Freezing one spin at a time: a lower bound for a 12-site piece of the triangular lattice in the Hubbard model

The sites, with one orbital each, lie on a triangular grid:

       1       2   3
 4   5   6       7
       8   9  10
    11  12

The 17 nearest-neighbour bonds are 2–3, 4–5–6, 8–9–10, 11–12, 1–5, 1–6, 2–7, 3–7, 5–8, 6–8, 6–9, 7–10, 8–11, 8–12 and 9–12. The Hamiltonian is H = −t Σ hᵢⱼ + U Σ nᵢ↑nᵢ↓, where hᵢⱼ = Σσ (c†ᵢσ cⱼσ + h.c.) hops along a bond. Here t = 1 and U = 2, so energies are in units of t.

We bound E₀, the lowest energy of this finite lattice model with 12 electrons, from below using only 12×12 matrices.

Bounds are rounded outwards (lower ones down, upper ones up), unless marked “about”. Gaps and percentages come from the printed numbers.

The one-electron levels are −3.484, −2.197, −1.733, −0.854, −0.314, 0.241, 0.672, 1, 1.192, 1.420, 1.912 and 2.146, so 12 free electrons close a shell below a gap of 0.431. Minimizing the one-body part and the interaction separately gives about −16.68. From above, the best determinant found, which breaks spin symmetry with |n↑ − n↓| up to 0.54, gives −10.483 and a Lanczos vector of spin 0 over 853,776 determinants gives E₀ ≤ −11.206, a correlation energy of 0.723.

Every multiplet has a state with six electrons of each spin. Write H = H↑ + H↓, where H↑ has the up spins' one-body terms and half of the interaction. The down electrons don't move in H↑ (a Falicov–Kimball model), so its minimum is found by freezing them on six sites, raising those by 1, and filling the lowest six levels. H↓ has the same minimum. There are 924 patterns, in 672 symmetry classes, and all were bounded in interval arithmetic in 0.02 s. These are the lowest eight and the highest two. A bond is cut if just one of its ends holds a frozen electron.

frozen on | equivalent patterns | bonds cut | moving electrons there | energy ≥
{2, 5, 6, 7, 8, 12} | 2 | 11 | 1.76 | −6.2617
{2, 3, 5, 6, 8, 12} | 1 | 10 | 1.85 | −6.2288
{2, 3, 5, 7, 8, 12} | 1 | 9 | 1.95 | −6.1840
{2, 3, 6, 7, 8, 12} | 1 | 9 | 1.96 | −6.1806
{1, 2, 6, 7, 8, 12} | 2 | 11 | 1.83 | −6.1715
{2, 5, 7, 8, 9, 12} | 2 | 11 | 1.84 | −6.1685
{1, 2, 5, 7, 8, 12} | 2 | 11 | 1.84 | −6.1641
{2, 3, 5, 6, 7, 12} | 1 | 10 | 1.94 | −6.1471
{1, 4, 6, 9, 10, 11} | 1 | 9 | not unique | −5.0511
{1, 4, 5, 9, 10, 11} | 1 | 9 | not unique | −5.0354

With {2, 5, 6, 7, 8, 12} frozen, the filled levels are −2.843, −1.643, −1.271, −0.692, −0.184 and 0.371, and the next is 1.238. Before rounding, the filled levels add up to the table's first energy, so E₀ ≥ 2×(−6.2617) = −12.5234. That closes 76% of the distance from −16.68 to the upper bound and leaves 182% of the correlation energy.

Nothing yet makes the frozen and the moving electrons share one density, as the two spins do at Sᶻ = 0 in any multiplet. Adding Σ wᵢ(nᵢ↑ − nᵢ↓) to H↑ and subtracting it from H↓ leaves H unchanged, and keeps the halves mirror images. A moving electron now pays wᵢ and a frozen one −wᵢ. The table gives mean densities per spin and site for the pattern above, each rounded on its own, and tuned values of w, with w₁ = 0.

equivalent sites | frozen | moving | trial state | w
1 | 0 | 0.67 | 0.57 | 0
2, 3 | 1/2 | 0.42 | 0.44 | −0.19
4 | 0 | 0.83 | 0.61 | 0.12
5 | 1 | 0.33 | 0.51 | −0.07
6 | 1 | 0.32 | 0.48 | −0.1
7 | 1 | 0.33 | 0.50 | −0.12
8 | 1 | 0.29 | 0.38 | −0.22
9 | 0 | 0.62 | 0.54 | −0.06
10 | 0 | 0.79 | 0.59 | 0.04
11 | 0 | 0.75 | 0.54 | −0.06
12 | 1 | 0.25 | 0.41 | −0.19

lowest patterns now | bonds cut | filled levels' sum ≥ | Σw over the pattern | energy ≥
{1, 2, 5, 6, 8, 10} | 9 | −6.3351 | −0.54 | −5.7951
{1, 2, 4, 7, 8, 9} | 13 | −6.2649 | −0.47 | −5.7949
{1, 2, 4, 8, 10, 12} | 13 | −6.2347 | −0.44 | −5.7947
{2, 4, 6, 7, 9, 11} | 12 | −6.2037 | −0.41 | −5.7937
{2, 4, 6, 7, 9, 12} | 11 | −6.3324 | −0.54 | −5.7924
{2, 4, 6, 8, 10, 12} | 13 | −6.3316 | −0.54 | −5.7916

So E₀ ≥ 2×(−5.7951) = −11.5902, and the gap shrinks by 71%, to 53% of the correlation energy. For other U and electron numbers N the same steps give:

U | N | a lowest pattern at w = 0 | bonds cut | E₀ ≥ | with tuned w | E₀ ≤ (determinant)
−4 | 12 | {1, 2, 4, 9, 10, 11} | 11 | −33.511 | −32.963 | −30.889
0.5 | 12 | {2, 3, 5, 6, 8, 12} | 10 | −15.525 | −15.178 | −15.099
4 | 12 | {2, 5, 6, 7, 8, 12} | 11 | −9.511 | −8.679 | −6.136
8 | 12 | {2, 5, 6, 7, 8, 12} | 11 | −5.847 | −5.571 | −3.206
16 | 12 | {2, 5, 6, 7, 9, 11} | 13 | −3.205 | −3.109 | −1.619
2 | 6 | {4, 10, 11} | 5 | −14.253 | −13.552 | −13.196
2 | 8 | {1, 2, 4, 6} | 7 | −14.897 | −14.455 | −13.795
2 | 10 | {1, 2, 8, 9, 11} | 11 | −14.206 | −13.753 | −12.839
2 | 14 | {2, 3, 5, 6, 7, 8, 9} | 8 | −9.294 | −8.273 | −7.120
2 | 16 | {5, 6, 7, 8, 9, 10, 11, 12} | 5 | −4.565 | −3.616 | −2.735
2 | 18 | {1, 4, 5, 6, 7, 8, 9, 10, 12} | 4 | 1.333 | 2.105 | 2.672